Rydberg blockade on a triangulated polyhedron with 12 vertices, at detuning Δ = 6

Among 12 atoms, the blockaded pairs are the path 1–2–…–12, 1–4, 1–7, 2–4, 2–5, 2–6, 2–7, 3–5, 4–7, 4–8, 5–8, 5–11, 6–10, 6–11, 6–12, 7–10, 8–10, 8–11, 9–11, 10–12. No such pair may be doubly excited. In units of half the Rabi frequency, H = −Σ σˣᵢ − Δk on the allowed configurations, where k counts excited atoms and Δ = 6. Bound the lowest energy E₀.

Bounds, including those on Hψ/ψ, ⟨k⟩ and the cliques' levels, are rounded outwards (lower ones down, upper ones up). Widths come from the printed bounds.

Keeping the blockade only inside the cliques {1,2,4,7}, {3,5}, {6,10,11,12}, {8,9} enlarges the space, which can only lower the energy. Each clique is then a superatom whose drive grows as √size, with lowest level −(6 + √(36 + 4×4))/2 > −6.606 and −(6 + √(36 + 4×2))/2 > −6.317, so E₀ ≥ −2×6.606 − 2×6.317 = −25.846.

Off-diagonal elements are ≤ 0, so E₀ ≥ min Hψ/ψ for any ψ > 0 (Barta). The N(k) configurations with k excitations leave at most F(k) atoms free to be excited. Take ψ = 2.1ᵏ. Then Hψ/ψ (last column) is lowest for an excited set that leaves the most free:
k | N | such a set | its free atoms | F | −k/2.1 − 6k − 2.1F ≥
0 | 1 | {} | {1…12} | 12 | −25.2
1 | 12 | {1} | {3,5,6,8…12} | 8 | −23.28
2 | 36 | {1,3} | {6,8…12} | 6 | −25.56
3 | 28 | {1,3,6} | {8,9} | 2 | −23.63
4 | 7 | {1,3,6,8} | {} | 0 | −25.91
So this ψ gives E₀ ≥ −25.91. From above, ψ = 6ᵏ weights the rows by N×36ᵏ, mostly k = 3 (10.0%) and k = 4 (89.7%). The unrounded weights give ⟨k⟩ ≥ 3.893, so E₀ ≤ −(6 + 2/6)⟨k⟩ ≤ −24.65.

Now let ψ be any function of k. Barta gives E₀ ≥ −25.36 if every ratio r(k) = ψ(k+1)/ψ(k) has F(k)r(k) ≤ 25.36 − 6k − k/r(k−1). Rounding each down:
  r(0) = 25.36/12 → 2.113
  r(1) = (25.36 − 6 − 1/2.113)/8 → 2.36
  r(2) = (25.36 − 12 − 2/2.36)/6 → 2.085
  r(3) = (25.36 − 18 − 3/2.085)/2 → 2.96
and finally 25.36 − 24 − 4/2.96 ≈ 0.0086 ≥ 0. This is a tridiagonal eigenproblem with squared off-diagonals (k+1)F(k) = 12, 16, 18, 8. Rayleigh's upper bound replaces F(k) by its mean (k+1)N(k+1)/N(k), giving 12, 2²×36/12 ≈ 12.0, 3²×28/36 ≈ 7.00, 4²×7/28 ≈ 4.00.

Or each excited atom brings its own factor:
atoms | neighbours | factor | true occupation ≈
1, 3, 9, 12 | 1: {2,4,7} | 3.09 | 0.76
2, 4, 10, 11 | 2: {1,3…7} | 0.15 | <0.0001
5, 6, 7, 8 | 5: {2,3,4,6,8,11} | 3.09 | 0.20
Of the 84 configurations, none is worse than the first of these three:
  {2,10} excited, none free: −12 − 2/0.15 ≥ −25.334
  none excited, all free: −8×3.09 − 4×0.15 ≥ −25.320
  {4,6,9} excited, none free: −18 − 1/0.15 − 2/3.09 ≥ −25.314
So E₀ ≥ −25.334, against −25.91 with one factor.

Barta's and Rayleigh's bounds, each optimized separately, with parameters counted after symmetry and widths relative to the 1.0313 that driving provably gains below −24:
  ψ(k), from the two tridiagonal eigenvalues (4 parameters): [−25.3529, −24.6584], 67%
  a factor per excited atom (3 parameters): [−25.2959, −24.9933], 29%
  × a function of k (6 parameters): [−25.2697, −24.9934], 27%
  × a factor per free atom (8 parameters): [−25.1029, −25.0282], 7.2%
  × second-neighbour pair factors (15 parameters): [−25.0390, −25.0311], 0.77%
  eigenvector (all 84 configurations): [−25.0314, −25.0313]

Eigenvectors also give E₀ ≥ −24.0727 at Δ = 5.75 and −25.9931 at 6.25. By concavity in Δ, the ground state's ⟨k⟩ lies between 4(25.0313 − 24.0727) = 3.8344 and 4(25.9931 − 25.0313) = 3.8472. So a measurement finds one of the 7 maximum independent sets with probability ≥ ⟨k⟩ − 3 ≥ 0.8344 (numerically 0.85).